Proving the ground-state spin of a seven-site piece of the triangular lattice as a site energy varies

The sites, with one orbital each, lie on a triangular grid:

 1   2   3
   4       5   6
         7

The seven nearest-neighbour bonds are 1–2–3, 5–6, 1–4, 2–4, 3–5 and 5–7. The Hamiltonian is H = −t Σ hᵢⱼ + U Σ nᵢ↑nᵢ↓, where hᵢⱼ = Σσ (c†ᵢσ cⱼσ + h.c.) hops along a bond. Here t = 1 and U = 6, so energies are in units of t.

Let H(λ) be this Hamiltonian with the energy of sites 1 and 4 lowered by λ. E(S) is the finite model's lowest energy with seven electrons and total spin S. Which spin is lowest at each point of 1.5 ≤ λ ≤ 4?

Lower bounds are rounded down, intervals where the spin is proved are rounded inwards, and those that contain a crossing outwards. Percentages come from the printed intervals.

Values on a grid prove nothing in between, but each E is a minimum of functions linear in λ, and so is concave. It therefore lies above the chord through any two lower bounds, between their points, and below the straight line ⟨H(λ)⟩ of any one trial state, whose slope is that state's occupation of the shifted sites, with a minus sign. The lower bounds below come from verified Cholesky factorizations (the numbers of multiplets are 784 for S = 1/2 and 392 for S = 3/2; 0.9 s in all), and the lines from the lowest state at each point, rounded upwards.

λ | E(1/2) ≥ | line above E(1/2) | E(3/2) ≥ | line above E(3/2) | other spins ≥
1.5 | −5.6176 | −2.6438 − 1.9824λ | −5.5070 | −2.34 − 2.1113λ | −4.4005
2.22 | −7.0484 | −2.6261 − 1.9919λ | −7.0462 | −2.2345 − 2.1673λ | −5.9150
2.4 | −7.4072 | −2.6203 − 1.9944λ | −7.4379 | −2.1944 − 2.1847λ | −6.3014
3 | −8.6739 | −1.8957 − 2.2593λ | −8.7687 | −2.0038 − 2.2549λ | −7.6182
4 | −11.0139 | −1.2869 − 2.4317λ | −11.1020 | −1.4129 − 2.4222λ | −9.9455

The lines above E(3/2) from λ = 3 and 4 meet at λ ≈ 3.53198, at a height of −9.9681. The nearest rival chord, under E(1/2), is at −9.9187 there and clears both ends too, so S = 3/2 on that whole interval. Between λ = 2.22 and 2.4, the chord under E(3/2) minus the line −2.6261 − 1.9919λ above E(1/2) goes from 0.001918 to −0.03124, which gives S = 1/2 from 2.22 up to 2.2304. Between λ = 2.4 and 2.22, the chord under E(1/2) minus the line −2.1944 − 2.1847λ above E(3/2) goes from 0.03048 to −0.003966, which gives S = 3/2 from 2.4 down to 2.241. The points were chosen one at a time, each near the middle of a long stretch that was still open. Using every interval's chords and the lines from its two ends, they decide this much:

point added | proved | share of the range left open
1.5 and 4 | S = 1/2 on (1.5, 1.93); S = 3/2 on (3.67, 4) | 70%
3 | S = 1/2 on (1.5, 2.07); S = 3/2 on (2.57, 4) | 20%
2.4 | S = 1/2 on (1.5, 2.19); S = 3/2 on (2.25, 4) | 2.4%
2.22 | S = 1/2 on (1.5, 2.2304); S = 3/2 on (2.2344, 4) | 0.16%

The doublet and the quartet cross somewhere in 2.2304 ≤ λ ≤ 2.2344. At λ = 2.22 their lines' slopes are −1.9919 and −2.1673, so raising λ favours the quartet.